Cutting planes from counting electrons and coupling spins: 5 electrons in 5 orbitals of CoF₂ with its Co–F2 and Co–F3 bonds stretched to 2.95 Å

CoF₂, bent to 120°, with its Co–F2 and Co–F3 bonds stretched from 1.75 to 2.95 Å. It lies in the yz plane. We keep 5 electrons in 5 localized ROHF/def2-SVP orbitals of the quartet, and freeze the other 40. Filled in the mean field: 1 = p(F2). Half filled: 2 = d(Co), 3 = dxy(Co), 4 = dyz(Co). Empty: 5 = s(Co).

H = Σ h_pq E_pq + ½ Σ (pq|rs)(E_pq E_rs − δ_qr E_ps), where E_pq = a_p†a_q + b_p†b_q, and a and b annihilate up and down electrons. Our bounds are for this finite model, defined by these rounded integrals, with h_pq = h_qp, (pq|rs) = (qp|rs) = (rs|pq) and all others zero. All energies are in millihartree.
h11 = −1723, h22 = −3136, h33 = −3136, h44 = −3136, h55 = −1517, h12 = 10, h14 = −52, h15 = 4, h24 = 3, h25 = −5, h45 = 10
(11|11) = 673, (11|22) = 213, (11|33) = 215, (11|44) = 217, (11|55) = 256, (22|22) = 997, (22|33) = 919, (22|44) = 920, (22|55) = 327, (33|33) = 999, (33|44) = 920, (33|55) = 327, (44|44) = 997, (44|55) = 327, (55|55) = 259
(12|12) = 1, (13|13) = 1, (14|14) = 2, (15|15) = 77, (23|23) = 39, (24|24) = 39, (25|25) = 5, (34|34) = 39, (35|35) = 5, (45|45) = 5
(11|12) = 2, (11|14) = −14, (11|15) = 169, (11|24) = −2, (11|25) = 1, (11|45) = −9, (22|12) = −4, (22|14) = 22, (22|15) = −59, (22|25) = 2, (33|12) = −3, (33|14) = 21, (33|15) = −59, (33|25) = 3, (44|12) = −4, (44|14) = 24, (44|15) = −58, (44|25) = 2, (55|14) = 2, (55|15) = −1
(12|15) = 1, (12|24) = 1, (12|25) = −2, (13|34) = 1, (13|35) = −2, (14|15) = −8, (14|45) = −2, (15|45) = −3, (24|45) = 1

How far can a lower bound on the energy E of the lowest quartet be raised by linear inequalities that can be derived by hand, with no new matrix conditions? The variational 2-RDM (two-electron reduced density matrix) lower bound, or bootstrap, is a semidefinite program. Its unknowns are the one- and two-body moments (expectation values), and it minimizes ⟨H⟩ under conditions that the true state meets. The moments that it finds, the minimizer, need not be those of any state. They can be taken real, and averaged over spin rotations and the changes of orbitals' signs that leave H unchanged. For an open shell, averaging over rotations makes the program smaller but the bound weaker. We start with the sum rules ⟨N⟩ = 5, ⟨E_pq N⟩ = 5⟨E_pq⟩ and ⟨S²⟩ = 15/4, and with ⟨O†O⟩ ≥ 0 for every O that removes two electrons (the P condition), adds two (Q) or moves one (G). At each step we try several further conditions, and keep the cheapest that gains at least half as much as the best.

For orbital 1, say, n1 = E11, m1 = 2 − n1, q1 = n1 − 1, S1 is its spin, and z1, s1 and d1 project on zero, single and double occupation. A configuration lists the number of electrons in each orbital. The upper bound comes from a trial state, here the lowest quartet eigenvector, at −8269.097. Its main configurations, with their weights rounded down, are 21110 90.0%, 11111 6.3%, 01112 3.5%. Numbers are computed in floating point unless they are called proved. Proved bounds are rounded outwards. Unproved energies and gains can be off by 1 in their last digit, as we round them so that they add up. Working uses the printed numbers, an expectation value given without working uses the unrounded moments, and a 0 may be a small number rounded.

Step 1. P, Q and G give −8270.150, which leaves a gap of 1.053. We show a few of the moments, rounded, in units of 10⁻⁴. We mostly pick ones that differ a lot from the trial state's, or that a test below depends on.
moment | meaning | trial state | minimizer
d5 | s(Co) doubly occupied | 352 | 473
q2n5 | excess electrons in d(Co) times electrons in s(Co) | 0 | −176
S1·S4 | spin correlation of p(F2) and dyz(Co) | −209 | −547
S2·S5 | spin correlation of d(Co) and s(Co) | 154 | 284
S3·S5 | spin correlation of dxy(Co) and s(Co) | 154 | 344
E51 | an electron from p(F2) to s(Co) | −2348 | −2341
E52² | a pair from d(Co) to s(Co) | 0 | −96
Against the trial state, the minimizer changes the terms of H that move no electrons by +2.95. Among the others, it saves most on moving an electron from p(F2) to s(Co) (−2.52), then a pair from p(F2) to s(Co) (−0.81).

To find the numbered tests, we scan thousands of simple inequalities at the minimizer, and pick a few that it breaks, favouring short ones with a large estimated gain.

(1) While s(Co) holds one electron, the other orbitals have spin 1 or 2, to make 3/2 in all. Then S5·S = ½(S² + S5² − (S − S5)²) is 5/4 or −¾. So S5·S ≤ (5/4) s5.
⟨S5·S⟩ = ⟨¾ s5 + S1·S5 + S2·S5 + S3·S5 + S4·S5⟩ = ¾(526) + (−363) + 284 + 344 + 278 = 937.5
⟨(5/4) s5 − S5·S⟩ = (5/4)(526) − 937.5 = −280, which is impossible. The trial state gives 177. Mixing in 280/457 ≈ 61% of the trial state would repair it, so alone it can close at most that much of the gap.

(2) An orbital that is empty or doubly occupied acts as a spin ½ (Anderson's pseudospin), which adding a pair flips. W = ¼[(n2 − 1)(n5 − 1) + (E25² + E52²)] is a product of the pseudospins of d(Co) and s(Co). It is ¼ or −¾ if neither is singly occupied, and otherwise 0. So W ≥ −¾(1 − s2).
⟨¾(1 − s2) + W⟩ = ⟨¾ − ¼ q2 − ¾ s2 + ¼ q2n5 + ½ E52²⟩ = 7500 − ¼(43) − ¾(9956) + ¼(−176) + ½(−96) ≈ −70, which is impossible. The trial state gives 0.2.

(3) The spin of dxy(Co) can couple to s(Co) only while that holds one electron, and S3·S5 is −¾ in a singlet and ¼ in a triplet. So S3·S5 ≤ ¼ s5.
⟨¼ s5 − S3·S5⟩ = ¼(526) − 344 = −212.5, which is impossible. The trial state gives 7.2.

A triangle inequality says that the probabilities of an occupation pattern on three spin orbitals and of its opposite have a nonnegative sum.
A condition's cost is its number of Lagrange multipliers: one for an equation or inequality, and r(r + 1)/2 for each spin block with r rows, which makes 1000 for P, Q and G. Its gain is the rise in the bound when we add it and solve again.
condition | cost | gain
(1) alone | 1 | 0.213
(2) alone | 1 | 0.026
(3) alone | 1 | 0.146
(1), (2) and (3) | 3 | 0.243
(1) for every choice of orbitals | 5 | 0.226
(2) for every choice of orbitals | 20 | 0.034
(3) for every choice of orbitals | 20 | 0.444
all triangle inequalities | 240 | 0.449
We keep (1), (2) and (3), and the gap falls to 0.810.

Step 2.
moment | meaning | trial state | minimizer
d5 | s(Co) doubly occupied | 352 | 444
m1n5 | holes in p(F2) times electrons in s(Co) | 2050 | 2302
S1·S3 | spin correlation of p(F2) and dxy(Co) | −206 | −88
S1·S4 | spin correlation of p(F2) and dyz(Co) | −209 | −438
E51 | an electron from p(F2) to s(Co) | −2348 | −2410

(4) X = m1 − n5, or 2 less the electrons in p(F2) and s(Co), takes integer values, so X² ≥ X.
⟨X⟩ = ⟨m1 − n5⟩ = 1501 − 1464 = 37
⟨X²⟩ = ⟨m1 + n5 + 2 z1 + 2 d5 − 2 m1n5⟩ = 1501 + 1464 + 2(382) + 2(444) − 2(2302) = 13
⟨½X(X − 1)⟩ = ½(13) − ½(37) = −12, which is impossible. The trial state gives 2.6. So alone it can close at most 12/14.6 ≈ 82% of the gap.

(5) The spin of p(F2) can't pair fully with d(Co), dyz(Co) and s(Co) at once. They have spin j ≤ 3/2, and its product with a spin ½ is at least −(j + 1)/2. So S1·(S2 + S4 + S5) ≥ −(5/4) s1.
⟨(5/4) s1 + S1·S2 + S1·S4 + S1·S5⟩ = (5/4)(737) + (−214) + (−438) + (−371) ≈ −102, which is impossible. The trial state gives 69. So alone it can close at most 102/171 ≈ 60% of the gap.

(6) W = S1·S5 − S2·S5 vanishes unless s(Co) has an unpaired electron. If only orbital 1 has one too, W ≥ −¾, and if only 2 has, W ≥ −¼. If both have, W is 0 in the quartet and ±½√3 in the doublets. So, rounding down, W ≥ −⅞ s5.
⟨⅞ s5 + S1·S5 − S2·S5⟩ = ⅞(576) + (−371) − 287 = −154, which is impossible. The trial state gives 93. So alone it can close at most 154/247 ≈ 62% of the gap.

condition | cost | gain
(4) alone | 1 | 0.041
(5) alone | 1 | 0.012
(6) alone | 1 | 0.078
(4) for every choice of orbitals | 10 | 0.041
(5) for every choice of orbitals | 20 | 0.012
(6) for every choice of orbitals | 60 | 0.134
all triangle inequalities | 240 | 0.296
We keep all triangle inequalities, and the gap falls to 0.514.

Step 3.
moment | meaning | trial state | minimizer
S1·S2 | spin correlation of p(F2) and d(Co) | −206 | −374
S1·S4 | spin correlation of p(F2) and dyz(Co) | −209 | −388
S2·S5 | spin correlation of d(Co) and s(Co) | 154 | 299
S4·S5 | spin correlation of dyz(Co) and s(Co) | 153 | 221
E51 | an electron from p(F2) to s(Co) | −2348 | −2412

(7) Let F be the part of H on d(Co), dyz(Co) and s(Co), with the mean field of electrons outside (2 in orbital 1, 1 in orbital 3), which makes h22 = −1811.5, h44 = −1803.5, h55 = −757.5, h24 = −1, h25 = −1 and h45 = 0.
Diagonalizing it for each number of electrons and spin that can occur there, and rounding down to eighths, shows that F is at least: (0, 0) 0, (1, ½) −1811.625, (2, 0) −2657.875, (2, 1) −2734, (3, ½) −2832.625, (3, 3/2) −2847.5, (4, 0) −2615.875, (4, 1) −2692.125, (5, ½) −1937.625, (6, 0) −294.
With X = n2 + n4 + n5 − 2 and T = S2 + S4 + S5, it follows that F ≥ L = −2900.75 − 537 X + 279 X² + 83 T². This is a subsystem constraint.
As plain numbers, the minimizer has ⟨F⟩ = −2740.18, ⟨X⟩ = 0.1453, ⟨X²⟩ = 0.2215 and ⟨T²⟩ = 2.153, so ⟨F − L⟩ = −2740.18 + 2900.75 + 537(0.1453) − 279(0.2215) − 83(2.153) ≈ −1.9, which is impossible. The trial state gives 1.15. So alone it can close at most 1.9/3.05 ≈ 62% of the gap.

(8) The spin of p(F2) can't pair fully with d(Co), dxy(Co), dyz(Co) and s(Co) at once. They have spin j ≤ 2. So S1·(S2 + S3 + S4 + S5) ≥ −(3/2) s1.
⟨(3/2) s1 + S1·S2 + S1·S3 + S1·S4 + S1·S5⟩ = (3/2)(693) + (−374) + (−81) + (−388) + (−349) = −152.5, which is impossible. The trial state gives 23.4.

(9) The spin of d(Co) can couple to s(Co) only while that holds one electron. So S2·S5 ≤ ¼ s5.
⟨¼ s5 − S2·S5⟩ = ¼(685) − 299 ≈ −128, which is impossible. The trial state gives 7.2.

condition | cost | gain
(7) alone | 1 | 0.054
(8) alone | 1 | 0.085
(9) alone | 1 | 0.034
(6) alone | 1 | 0.004
(9) for every choice of orbitals | 20 | 0.103
(6) for every choice of orbitals | 60 | 0.004
The last addition has cut the gain of (6) from 0.078 to 0.004. We keep (8) alone, and the gap falls to 0.429.

Step 4.
moment | meaning | trial state | minimizer
q4 | excess electrons in dyz(Co) | −1 | 2
S1·S3 | spin correlation of p(F2) and dxy(Co) | −206 | −74
S1·S4 | spin correlation of p(F2) and dyz(Co) | −209 | −323
E51 | an electron from p(F2) to s(Co) | −2348 | −2388
E41² | a pair from p(F2) to dyz(Co) | −3 | −10
Against the trial state, the minimizer changes the terms of H that move no electrons by +2.27. Among the others, it saves most on moving an electron from p(F2) to s(Co) (−1.66).

(10) W = ¼[(n1 − 1)(n4 − 1) − (E14² + E41²)] is a product of the pseudospins of p(F2) and dyz(Co). It is ¼ or −¾ if neither is singly occupied, and otherwise 0. So W ≤ ¼(1 − s4).
⟨¼(1 − s4) − W⟩ = ⟨¼ − ¼ q4 − ¼ s4 + ¼ m1q4 + ½ E41²⟩ = 2500 − ¼(2) − ¼(9992) + ¼(5) + ½(−10) = −2.25, which is impossible. The trial state gives 0.3.

(11) While dxy(Co) holds one electron, the other orbitals have spin 1 or 2, to make 3/2 in all. Then S3·S = ½(S² + S3² − (S − S3)²) is 5/4 or −¾. So S3·S ≤ (5/4) s3.
⟨S3·S⟩ = ⟨¾ s3 + S1·S3 + S2·S3 + S3·S4 + S3·S5⟩ = ¾(10000) + (−74) + 2498 + 2498 + 170 = 12592
⟨(5/4) s3 − S3·S⟩ = (5/4)(10000) − 12592 = −92, which is impossible. The trial state gives 53. So alone it can close at most 92/145 ≈ 63% of the gap.

condition | cost | gain
(10) alone | 1 | 0.005
(11) alone | 1 | 0.005
(7) alone | 1 | 0.000
(11) for every choice of orbitals | 5 | 0.006
(10) for every choice of orbitals | 20 | 0.005
(9) for every choice of orbitals | 20 | 0.018
We keep (9) for every choice of orbitals, and the gap falls to 0.411.

Step 5. The unit is now 10⁻⁵.
moment | meaning | trial state | minimizer
q3 | excess electrons in dxy(Co) | 0 | 7
S1·S3 | spin correlation of p(F2) and dxy(Co) | −2058 | −685
S1·S4 | spin correlation of p(F2) and dyz(Co) | −2094 | −3421
E51 | an electron from p(F2) to s(Co) | −23482 | −23902
E53² | a pair from dxy(Co) to s(Co) | 0 | −39

(12) W = ¼[(n3 − 1)(n5 − 1) + (E35² + E53²)] is a product of the pseudospins of dxy(Co) and s(Co). It is ¼ or −¾ if neither is singly occupied, and otherwise 0. So W ≥ −¾(1 − s3).
⟨¾(1 − s3) + W⟩ = ⟨¾ − ¼ q3 − ¾ s3 + ¼ q3n5 + ½ E53²⟩ = 75000 − ¼(7) − ¾(99992) + ¼(−1) + ½(−39) = −15.5, which is impossible. The trial state gives 0.

condition | cost | gain
(12) alone | 1 | 0.001
(11) for every choice of orbitals | 5 | 0.010
(12) for every choice of orbitals | 20 | 0.001
(10) for every choice of orbitals | 20 | 0.007
The last addition has raised the gain of (11) for every choice of orbitals from 0.006 to 0.010. We keep (11) for every choice of orbitals, and the gap falls to 0.401.

Erdahl's T1 condition is ⟨O†O + OO†⟩ ≥ 0 for any sum O of products of three annihilators. The three-body terms cancel. T2 is like T1, but for products of a creator followed by two annihilators. T2′ extends T2 by letting each of its two squares add its own single annihilators, on any of the same orbitals, to O.
These five additions cost 269, and close 62% of the gap. Leaving out each addition in turn would lose 0.000, 0.184, 0.000, 0.022 and 0.010. So (1), (2) and (3), for one, could now be dropped. For comparison, P, Q and G would leave 0.002 with all of T1 at a cost of 875, or 0.000 with all of T2′ at a cost of 10455. On top of all of T2′, our inequalities would add next to nothing.

For the member of the multiplet with Sz = S, which S₊ annihilates, instead of the average over rotations, P, Q and G alone would cost 2795 and leave an energy gap of 0.000.

For the conditions that we kept, the Lagrange multipliers write H as a constant plus terms with nonnegative expectation values (a sum-of-squares certificate, too long to print). Rounding them and the trial state, checking in exact arithmetic and rounding the result outwards proves −8269.499 ≤ E ≤ −8269.097.
Evaluating the certificate in the trial state shows where the remaining gap is, rounded so as to add up: 0.029 in P, 0.021 in Q, 0.302 in G, 0.002 in (1), (2) and (3), 0.023 in all triangle inequalities, 0.013 in (9) for every choice of orbitals and 0.011 in (11) for every choice of orbitals. The other condition has under 0.001.